A particle in a polyiamond of 32 triangles

·· ▼A ▲B ▼C ▲D ·· ▲E ▼F ··
▼G ▲H ▼I ▲J ▼K ▲L ▼M ▲N ··
▲O ▼P ▲Q ▼R ▲S ▼T ▲U ▼V ··
▼W ▲X ▼Y ▲Z ▼a ▲b ▼c ▲d ▼e
·· ·· ·· ▼f ·· ·· ·· ·· ··

These equilateral triangles of side 1 are joined along their common edges. Bound the lowest eigenvalue λ₁ of the continuum −∇² with hard walls. Then enclose the next levels.

Bounds are rounded outwards (lower ones down, upper ones up), and the tabulated levels μ are rounded down. Gaps and ratios come from the printed bounds.

The area is 8√3, so Faber–Krahn gives λ₁ ≥ 1.311. Along the three lattice directions, chord lengths ℓ are at most (5, 5, 4) in Z and a; (5, 4, 4) in L, S, T and Y; (4, 4, 4) in H, I, J, K, P, Q and R. Each chord costs at least π²/ℓ², |∇ψ|² is 2/3 of the three squared derivatives' sum, and no triangle, listed or not, has a smaller Σ1/ℓ² than the first, so λ₁ ≥ (2π²/3)(1/25 + 1/25 + 1/16) ≥ 0.9376.

Crouzeix–Raviart functions are linear on each triangle and match only at edge midpoints. Their lowest level μ obeys μu = 16u − 4s, where s sums u over the other edges of an edge's two triangles. By Collatz–Wielandt, the largest s/u for any positive u on the 38 inner edges bounds μ from below:

edge | u | s | s/u ≤
AB | 22 | 26 + 51 = 77 | 3.500
BC | 26 | 22 + 51 + 20 = 93 | 3.577
BI | 51 | 22 + 26 + 59 + 79 = 186 | 3.648
CD | 20 | 26 + 47 = 73 | 3.650
DK | 47 | 20 + 80 + 71 = 171 | 3.639
EF | 7 | 25 | 3.572
EM | 25 | 7 + 55 + 27 = 89 | 3.560
GH | 31 | 59 + 54 = 113 | 3.646
HI | 59 | 51 + 31 + 54 + 79 = 215 | 3.645
HP | 54 | 31 + 59 + 38 + 69 = 197 | 3.649
IJ | 79 | 51 + 59 + 80 + 95 = 285 | 3.608
JK | 80 | 47 + 79 + 95 + 71 = 292 | 3.650
JR | 95 | 79 + 80 + 91 + 97 = 347 | 3.653
KL | 71 | 47 + 80 + 55 + 77 = 259 | 3.648
LM | 55 | 25 + 71 + 77 + 27 = 200 | 3.637
LT | 77 | 71 + 55 + 88 + 67 = 281 | 3.650
MN | 27 | 25 + 55 + 17 = 97 | 3.593
NV | 17 | 27 + 35 = 62 | 3.648
OP | 38 | 54 + 15 + 69 = 138 | 3.632
OW | 15 | 38 + 15 = 53 | 3.534
PQ | 69 | 54 + 38 + 91 + 69 = 252 | 3.653
QR | 91 | 95 + 69 + 69 + 97 = 330 | 3.627
QY | 69 | 69 + 91 + 38 + 54 = 252 | 3.653
RS | 97 | 95 + 91 + 88 + 80 = 354 | 3.650
ST | 88 | 77 + 97 + 80 + 67 = 321 | 3.648
Sa | 80 | 97 + 88 + 59 + 47 = 291 | 3.638
TU | 67 | 77 + 88 + 35 + 43 = 243 | 3.627
UV | 35 | 17 + 67 + 43 = 127 | 3.629
Uc | 43 | 67 + 35 + 31 + 23 = 156 | 3.628
WX | 15 | 15 + 38 = 53 | 3.534
XY | 38 | 69 + 15 + 54 = 138 | 3.632
YZ | 54 | 69 + 38 + 59 + 31 = 197 | 3.649
Za | 59 | 80 + 54 + 31 + 47 = 212 | 3.594
Zf | 31 | 54 + 59 = 113 | 3.646
ab | 47 | 80 + 59 + 31 = 170 | 3.618
bc | 31 | 43 + 47 + 23 = 113 | 3.646
cd | 23 | 43 + 31 + 7 = 81 | 3.522
de | 7 | 23 | 3.286

So μ ≥ 16 − 4×347/95 = 132/95, from JR. Liu's bound 1/λ₁ ≤ 1/μ + (0.1893h)² allows for what such functions miss on triangles of side h. With h = 1 it gives λ₁ ≥ 1.323. From above, take a continuous piecewise linear ψ with these values on the lattice with h = 1/2, where dots lie on the wall:

     ·   ·   ·   ·   ·       ·   ·   ·
       ·   2   4   4   ·   ·   0   ·
 ·   ·   ·   7   9   7   ·   2   ·
   ·   3   8  12  13  10   7   4   ·
     ·   8  14  16  16  13   8   3   ·
   ·   6  12  16  17  15  11   5   ·
 ·   3   8  12  14  14  11   6   ·   ·   ·
   ·   3   6   8   9   7   5   2   0   ·
     ·   ·   ·   3   ·   ·   ·   ·   ·
               ·   ·
                 ·

With Σψ² = 3923 and Σψψ′ = 10473 over neighbouring pairs, λ₁ ≤ 32(11769 − 10473)/(11769 + 10473) ≤ 1.865. On finer meshes, the same two methods give:

h | edges | μ | lower | upper | gap/upper | time
1/2 | 172 | 1.607 | 1.584 | 1.853 | 15% | 10 ms
1/4 | 728 | 1.6694 | 1.663 | 1.761 | 5.6% | 20 ms
1/8 | 2992 | 1.6939 | 1.692 | 1.730 | 2.2% | 60 ms
1/16 | 12128 | 1.7037 | 1.703 | 1.718 | 0.87% | 1.3 s (also bounding λ₂ to λ₉)

The finest mesh also proves λ₂ ≥ ρ = 3.79. For a normalized trial state u of energy Λ < ρ and a field σ with div σ = −Λu, let η² = ∫|σ − ∇u|². Lehmann–Goerisch gives 1/λ₁ ≤ 1/Λ + ρη²/(Λ²(ρ − Λ)).

degree | triangles | η² | lower | upper Λ | gap/upper | time
2 | 128 | 0.027 | 1.681 | 1.730 | 2.8% | 30 ms
4 | 128 | 0.0066 | 1.702 | 1.7147 | 0.74% | 30 ms
2 | 276, graded | 0.0037 | 1.7070 | 1.7138 | 0.40% | 20 ms
4 | 424, graded | 3.14×10⁻⁵ | 1.710478 | 1.7105362 | 0.0034% | 0.1 s

With λ₆ ≥ 8.56 and five trial states of degree 4, the matrix form of the same bound gives:

level | Liu, h = 1/16 | lower | upper | upper over λ₁'s
2 | 3.792 | 3.80768 | 3.80791 | 2.23
3 | 4.522 | 4.54104 | 4.54133 | 2.65
4 | 6.698 | 6.71732 | 6.71772 | 3.93
5 | 7.472 | 7.5194 | 7.5229 | 4.40